Casimir bounds for spins 2 and 5/2 on an 8-site fragment of the face-centred cubic lattice

Sites 1…6, 8 have spin s = 2; site 7 has spin s = 5/2. H = Σ J Sᵢ·Sⱼ over 11 bonds:
J = 1 on 1–4, 1–5, 1–6, 2–4, 3–4, 4–5, 4–6
J = −1 on 2–7, 3–7, 4–7, 7–8
Bound E₀, the lowest of its 468,750 energies, by splitting H into solvable pieces.

Bounds are rounded outwards (lower ones down, upper ones up). Gaps, the slack and its shares come from the printed numbers.

If H is a sum of pieces, E₀ is at least the sum of their lowest eigenvalues. S(A) sums the spins on the sites A, so S(A)² = Σ s(s+1) + 2Σ Sᵢ·Sⱼ. Two such spins of sizes a and b, coupled to c (written a ⊗ b → c), have S(A)·S(B) = [c(c+1) − a(a+1) − b(b+1)]/2. Images are under the 4 symmetries generated by (2 3) and (5 6).

Minimizing each bond, E₀ ≥ −7×2×(2 + 1) − 4×2×(5/2) = −62. That would need S₄·S(1,2,3,5,6) = −5×6 = −30, below its minimum −22.

A star is a site with some of its neighbours. A linear program shares the couplings among stars:
  S₄·S(1,2,3,5,6) ≥ −2×(10 + 1) = −22
  S₁·S(5,6) ≥ −2×(4 + 1) = −10
  −S₂·S₇ ≥ −2×(5/2) = −5; likewise S₃·S₇
  −S₄·S₇ ≥ −2×(5/2) = −5
  −S₇·S₈ ≥ −(5/2)×2 = −5
So E₀ ≥ −22 − 10 − 2×5 − 5 − 5 = −52. No weights do better: ⟨Sᵢ·Sⱼ⟩ = −4 on 1–4, 2–4, 3–4; −5 on 1–5, 1–6, 4–5, 4–6; 5 on 2–7, 3–7, 4–7, 7–8 obeys all such inequalities at this energy. But it makes S(1,4,5)² = 18 + 2×(−4 − 2×5) = −10, below its minimum 0.

Adding triangles:
  0.5 S₄·S(2,3,5) ≥ −0.5×2×(6 + 1) = −7; likewise S₄·S(2,3,6)
  0.5 S₁·S(5,6) ≥ −0.5×2×(4 + 1) = −5
  0.25 S(1,4,5)² ≥ 0; likewise S(1,4,6)²
  −S₂·S₇ ≥ −2×(5/2) = −5; likewise S₃·S₇
  −S₄·S₇ ≥ −2×(5/2) = −5
  −S₇·S₈ ≥ −(5/2)×2 = −5
Pairs in several pieces get their full J: 2×0.5 = 1 on 1–4, 1–5, 2–4, 4–5 (and pairs equivalent by symmetry). Subtract the squares' s(s+1) terms, 1.5×6 = 9. So E₀ ≥ −2×7 − 5 − 2×5 − 5 − 5 − 9 = −48. Bicliques such as S(1,4)·S(5,6) gain nothing.

S(A)², S(B)² and S(A)·S(B) commute, so mixed pieces are solvable too, bonded or not:
  0.01 S(2,3)·S(1,4,5,6) − 0.353 S(2,3)² + 0.026 S(1,4,5,6)² is least at 4 ⊗ 0 → 4: 0.01×0 − 0.353×20 + 0.026×0 = −7.06
  −0.152 S₂·S(1,5,6,7) + 0.038 S(1,5,6,7)² is least at 2 ⊗ 7/2 → 11/2: −0.152×7 + 0.038×15.75 = −0.4655 [2 images]
  0.284 S₄·S(1,2,5,6) + 0.071 S(1,2,5,6)² is least at 2 ⊗ 4 → 2: 0.284×(−10) + 0.071×20 = −1.42 [2 images]
  −0.152 S₇·S(1,4,5,6) + 0.19 S(1,4,5,6)² is least at 5/2 ⊗ 1 → 7/2: −0.152×2.5 + 0.19×2 = 0
  −0.848 S₇·S(2,3,4) + 0.353 S(2,3,4)² is least at 5/2 ⊗ 3 → 11/2: −0.848×7.5 + 0.353×12 = −2.124
  0.132 S₁·S(5,6) − 0.434 S(5,6)² is least at 2 ⊗ 4 → 2: 0.132×(−10) − 0.434×20 = −10
  −S₇·S₈ ≥ −(5/2)×2 = −5
Pairs in several pieces get their full J: 0.142 + 0.01 − 0.152 = 0 on 1–2, 2–5; 0.38 + 2×0.284 + 0.052 = 1 on 1–4, 4–5; 0.38 + 2×0.142 + 0.132 + 2×0.076 + 0.052 = 1 on 1–5; 2×0.076 − 0.152 = 0 on 1–7, 5–7; 0.706 − 0.706 = 0 on 2–3; 0.706 + 0.284 + 0.01 = 1 on 2–4; −0.152 − 0.848 = −1 on 2–7, 4–7; 0.38 + 2×0.142 + 2×0.076 + 0.052 − 0.868 = 0 on 5–6 (and pairs equivalent by symmetry). Subtract the squares' s(s+1) terms, 1.145×6 + 0.076×8.75 = 7.535. So E₀ ≥ −7.06 − 2×0.4655 − 2×1.42 − 2.124 − 10 − 5 − 7.535 = −35.49.

Any state's mean energy bounds E₀ from above. A collinear state with 2, 3, 5, 6, 7, 8 down frustrates 1–4, 4–7 and gives −3×5 − 6×4 + 4 + 5 = −30. In a coupled state Sᵢ acts as gᵢS(A) (projection theorem), with g = 1 at first. Joining A to B adds the energy K times the product S(A)·S(B), where K = Σ J gᵢgⱼ over the bonds between them:
  Align S(2,3) to 4: g = 1/2.
  Align S(5,6) to 4: g = 1/2.
  Align S(7,8) to 9/2: g = 4/9 for s = 2 and 5/9 for s = 5/2, inner bonds −1×5 = −5.
  S₁ with S(5,6), 2 ⊗ 4 → 2: product (6 − 6 − 20)/2 = −10, K = 2×1×(1/2) = 1, energy −10; g scales by (6 − 10)/6 = −2/3 and 5/3.
  S(1,5,6) with S(2,3), 2 ⊗ 4 → 6: product (42 − 6 − 20)/2 = 8, K = 0, energy 0; g scales by (6 + 8)/42 = 1/3 and 2/3.
  S(1,2,3,5,6) with S₄, 6 ⊗ 2 → 4: product (20 − 42 − 6)/2 = −14, K = 1×(−2/9) + 2×1×(1/3) + 2×1×(5/18) = 1, energy −14; g scales by (42 − 14)/20 = 7/5 and −2/5.
  S(1…6) with S(7,8), 4 ⊗ 9/2 → 17/2: product (80.75 − 20 − 24.75)/2 = 18, K = −2×1×(7/15)×(5/9) − 1×(−2/5)×(5/9) = −8/27, energy −16/3.
So E₀ ≤ −5 − 10 − 14 − 16/3 = −103/3, with S = 17/2.

method | certified E₀ | relative gap to −34.710
11 bonds | ≥ −62.000 | 79%
+ 76 stars | ≥ −52.000 | 50%
+ 4 triangles | ≥ −48.000 | 38%
+ 2 bicliques | ≥ −48.000 | 38%
9 pieces as above | ≥ −35.490 | 2.2%
best mixed pieces found (0.1 s) | ≥ −35.455 | 2.1%
SDP, ⟨O†O⟩ ≥ 0 for O linear in the spins (17 moments, <0.1 s) | ≥ −44.621 | 29%
SDP, O quadratic (201 moments, <0.1 s) | ≥ −34.842 | 0.38%
collinear | ≤ −30.000 | 14%
coupled | ≤ −34.333 | 1.1%
matrix-product state (10 multiplets kept, S = 17/2, 0.8 s) | ≤ −34.710 | 0

Uncertified ⟨Sᵢ·Sⱼ⟩, averaged over images, in the matrix-product state (coupled state in brackets): 3.47 (3.11) on 1–4, −5.00 (−5.00) on 1–5, −4.09 (−4.67) on 2–4, 4.45 (4.67) on 2–7, −4.34 (−3.89) on 4–5, −2.58 (−4.00) on 4–7, 4.99 (5.00) on 7–8. The last split's slack, −34.71 + 35.49 = 0.78, divides among its pieces by how far their means in that state (from unrounded correlations) exceed their minima:
piece | mean | minimum | share with images
0.284 S₄·S(1,2,5,6) + 0.071 S(1,2,5,6)² | −1.25 | −1.42 | 44%
−0.152 S₇·S(1,4,5,6) + 0.19 S(1,4,5,6)² | 0.16 | 0 | 21%
−0.848 S₇·S(2,3,4) + 0.353 S(2,3,4)² | −1.967 | −2.124 | 20%
−0.152 S₂·S(1,5,6,7) + 0.038 S(1,5,6,7)² | −0.426 | −0.4655 | 10%
0.01 S(2,3)·S(1,4,5,6) − 0.353 S(2,3)² + 0.026 S(1,4,5,6)² | −7.025 | −7.06 | 4%
−S₇·S₈ | −4.9911 | −5 | 1%
0.132 S₁·S(5,6) − 0.434 S(5,6)² | −10 | −10 | 0%